Exactly solvable pieces for the spin-1/2 Heisenberg model on a bond-depleted face-centred cubic lattice, J = (1, 2/3, 1/3)

Spins 1/2 sit on an infinite face-centred cubic lattice with 3/8 of its bonds removed. Its 3D cell has four sites (A, B1, B2, C), and C(0,−1,0) is C shifted by (0,−1,0) cells. Each cell's 15 bonds form three symmetry classes:
class 1, J₁ = 1: B1–C, B1–C(0,−1,0), B1–C(1,−1,0), B2–C, B2–C(−1,0,0), B2–C(0,−1,0) (making sheets)
class 2, J₂ = 2/3: A–B1, A–B1(−1,0,0), A–B1(−1,1,0), A–B2(0,0,−1), A–B2(−1,0,−1), A–B2(0,−1,−1) (making sheets)
class 3, J₃ = 1/3: A–A(1,0,0), A–A(0,1,0), A–A(1,−1,0) (making sheets)
H = Σ J Sᵢ·Sⱼ counts each bond once, with ħ = 1. Bound the ground-state energy per site, e.

Decimal bounds are rounded outwards (lower ones down, upper ones up). Gaps and percentages come from the printed numbers.

Let cₖ be the mean of ⟨S·S⟩ over class k. The classes have 3/2, 3/2 and 3/4 bonds per site, so e = (3/2)c₁ + c₂ + (1/4)c₃. An operator inequality on a small piece, averaged over its symmetry copies, constrains c₁, c₂ and c₃ in any state. Minimizing e under such constraints gives a lower bound. A piece's sites are numbered as listed, and a sum of spins shares its letter with its quantum number.

Single bonds allow −3/4 ≤ c₁, c₂, c₃ ≤ 1/4, so e ≥ −33/16, with the optimum c = (−3/4, −3/4, −3/4).

Stars.
(a) On the six-arm star {B1, A, C, A(1,0,0), C(0,−1,0), A(1,−1,0), C(1,−1,0)}, K = S₂+…+S₇ and T = S₁+K give S₁·K = (1/2)T(T+1) − (1/2)K(K+1) − 3/8, with minimum −2 at (K, T) = (3, 5/2) (next −3/2 at (2, 3/2), then −1 at (1, 1/2)). Its bonds 1–3, 1–5, 1–7 (class 1) and 1–2, 1–4, 1–6 (class 2) give 3c₁ + 3c₂ ≥ −2, which the last optimum's −9/2 violates.
(b) The six-arm star {C, B1, B2, B1(0,1,0), B2(1,0,0), B2(0,1,0), B1(−1,1,0)} has the levels of (a). Its six bonds of class 1 give 6c₁ ≥ −2, which the last optimum's −9/2 violates.
(c) On the twelve-arm star {A, B1, A(1,0,0), A(−1,0,0), A(0,1,0), A(0,−1,0), B1(−1,0,0), B2(0,0,−1), A(1,−1,0), A(−1,1,0), B1(−1,1,0), B2(−1,0,−1), B2(0,−1,−1)}, K = S₂+…+S₁₃ and T = S₁+K give S₁·K = (1/2)T(T+1) − (1/2)K(K+1) − 3/8, with minimum −7/2 at (K, T) = (6, 11/2) (next −3 at (5, 9/2), then −5/2 at (4, 7/2)). Its six class-2 and six class-3 bonds give 6c₂ + 6c₃ ≥ −7/2, which the last optimum's −9 violates.
By (a), (b) and (c), e = (1/4)(3c₁ + 3c₂) + (1/8)(6c₁) + (1/24)(6c₂ + 6c₃) ≥ −1/2 − 1/4 − 7/48 = −43/48, now at c = (−1/3, −1/3, −1/4).

Simplices.
(d) On the triangle {A, B1, A(1,0,0)}, T = S₁+S₂+S₃ gives S₁·S₂ + S₁·S₃ + S₂·S₃ = (1/2)T(T+1) − 9/8, with minimum −3/4 at T = 1/2 (next 3/4 at 3/2). Its bonds 1–2, 2–3 (class 2) and 1–3 (class 3) give 2c₂ + c₃ ≥ −3/4, which the last optimum's −11/12 violates.
By (a), (b) and (d), e = (1/6)(3c₁ + 3c₂) + (1/6)(6c₁) + (1/4)(2c₂ + c₃) ≥ −1/3 − 1/3 − 3/16 = −41/48, now at c = (−1/3, −1/3, −1/12).

Complete multipartite pieces gain nothing, as c = (−1/3, −1/3, −1/12) still satisfies all 7 inequalities kept for these pieces, which aren't listed here.

Pieces with weighted inner bonds.
(e) On the 7-site piece {B1, C, A(1,0,0), C(0,−1,0), C(1,−1,0), A, A(1,−1,0)}, K = S₆+S₇, L = S₂+S₃+S₄+S₅+K and T = S₁+L give 2S₁·L + S₆·S₇ = T(T+1) − L(L+1) + (1/2)K(K+1) − 3/2, with minimum −15/4 at (K, L, T) = (0, 2, 3/2) and (1, 3, 5/2) (next −11/4 at (0, 1, 1/2) and (1, 2, 3/2)). Its bonds 1–2, 1–4, 1–5 (class 1), 1–3, 1–6, 1–7 (class 2) and 6–7 (class 3), counted with their weights, give 6c₁ + 6c₂ + c₃ ≥ −15/4, which the last optimum's −49/12 violates.
(f) On the 7-site piece {B1, C, C(0,−1,0), C(1,−1,0), A, A(1,0,0), A(1,−1,0)}, K = S₅+S₆+S₇, L = S₂+S₃+S₄+K and T = S₁+L give 3S₁·L + S₅·S₆ + S₅·S₇ + S₆·S₇ = (3/2)T(T+1) − (3/2)L(L+1) + (1/2)K(K+1) − 9/4, with minimum −21/4 at (K, L, T) = (1/2, 2, 3/2) and (3/2, 3, 5/2) (next −15/4 at (1/2, 1, 1/2) and (3/2, 2, 3/2)). Its bonds 1–2, 1–3, 1–4 (class 1), 1–5, 1–6, 1–7 (class 2) and 5–6, 5–7, 6–7 (class 3), counted with their weights, give 9c₁ + 9c₂ + 3c₃ ≥ −21/4, which the last optimum's −25/4 violates.
By (b), (e) and (f), e = (1/12)(6c₁) + (1/12)(6c₁ + 6c₂ + c₃) + (1/18)(9c₁ + 9c₂ + 3c₃) ≥ −1/6 − 5/16 − 7/24 = −37/48, now at c = (−1/3, −1/3, 1/4).

Trial states give upper bounds.
Put B1 and B2 down and A and C up in every cell. Then 6 of 6, 6 of 6 and 0 of 3 bonds are antiparallel, so c = (−1/4, −1/4, 1/4) and e ≤ −9/16 = −0.5625.
On each antiparallel bond, with i up and j down, now apply exp(−2iθ SˣᵢSʸⱼ), and write s = sin θ, u = cos θ. These gates commute, and a partner of spin S shortens a site's mean spin by u^(2S). Summing 2S over a site's partners gives m = 6. With g = uᵐ⁻¹, a gated bond's ⟨S·S⟩ is multiplied by gᵢgⱼ + s(gᵢ + gⱼ), and any other's by u^(2S) for each partner that its ends don't share:
  c₁ = −(1/4)u¹⁰ − (1/2)su⁵
  c₂ = −(1/4)u¹⁰ − (1/2)su⁵
  c₃ = (1/4)u⁸
At s = 0.19, c ≈ (−0.29467, −0.29467, 0.21581) and e ≤ −0.6827.

Each row keeps the pieces above it, except in the last column. Gaps run from the exact fractions above to the −0.6827 of the gated state, relative to its magnitude.
pieces added | inequalities kept for these pieces (the strongest for each left side) | e ≥ | gap | e ≥ from these and single bonds
single bonds | 6 | −2.0625 | 202% | −2.0625
stars | 13 | −0.8959 | 31% | −0.8959
simplices | 3 | −0.8542 | 25% | −1.5625
complete multipartite pieces | 7 | −0.8542 | 25% | −1.3125
pieces with weighted inner bonds | 67 | −0.7709 | 13% | −0.9792
The last column also rests on:
  2c₁ + 2c₂ ≥ −2, from equal weights on the square {A, C, B1, B1(−1,1,0)} (opposite corners first)
  4c₁ ≥ −2, from equal weights on the square {B1, B2, C, C(0,−1,0)} (opposite corners first)
  4c₂ + 2c₃ ≥ −5/2, from equal weights on the complete bipartite graph of 2 + 3 sites {A, A(1,0,0), B1, A(0,1,0), B2(0,0,−1)}
  for simplices, e = (3/2)c₁ + (1/4)(−c₃) + (1/2)(2c₂ + c₃) ≥ −9/8 − 1/16 − 3/8 = −25/16
  for complete multipartite pieces, e = (1/4)(2c₁ + 2c₂) + (1/4)(4c₁) + (1/8)(4c₂ + 2c₃) ≥ −1/2 − 1/2 − 5/16 = −21/16
  for pieces with weighted inner bonds, e = (1/2)c₁ + (1/12)(6c₁ + 6c₂ + c₃) + (1/18)(9c₁ + 9c₂ + 3c₃) ≥ −3/8 − 5/16 − 7/24 = −47/48
Of the inequalities kept in all rows together, 81 aren't printed above, as no bound in the table needs them.

So −0.7709 ≤ e ≤ −0.6827. The gated state leaves slack 0.2320 in (b), 0.4298 in (e) and 0.5934 in (f). Multiplied by 1/12, 1/12 and 1/18, that is 22%, 41% and 37% of the gap of 0.0882. With e ≤ −0.6827, single bonds and the lettered inequalities force −0.334 ≤ c₁ ≤ −0.163; −0.500 ≤ c₂ ≤ −0.049; c₃ ≥ −0.535.

Varying J₃ alone also uses:
  15c₃ ≥ −13/4, from weights 2 (1–2, 1–3, 1–4, 1–5, 1–6, 1–7) and 1 (2–3, 4–5, 6–7) on the three-triangle windmill {A, A(1,0,0), A(0,1,0), A(−1,0,0), A(−1,1,0), A(0,−1,0), A(1,−1,0)}
The bound is then a broken line:
J₃ | optimal c | e ≥
0 to 4/9 | (−1/3, −1/3, 1/4) | −5/6 + (3/16)J₃
4/9 to 2 | (−1/3, −8/45, −13/60) | −61/90 − (13/80)J₃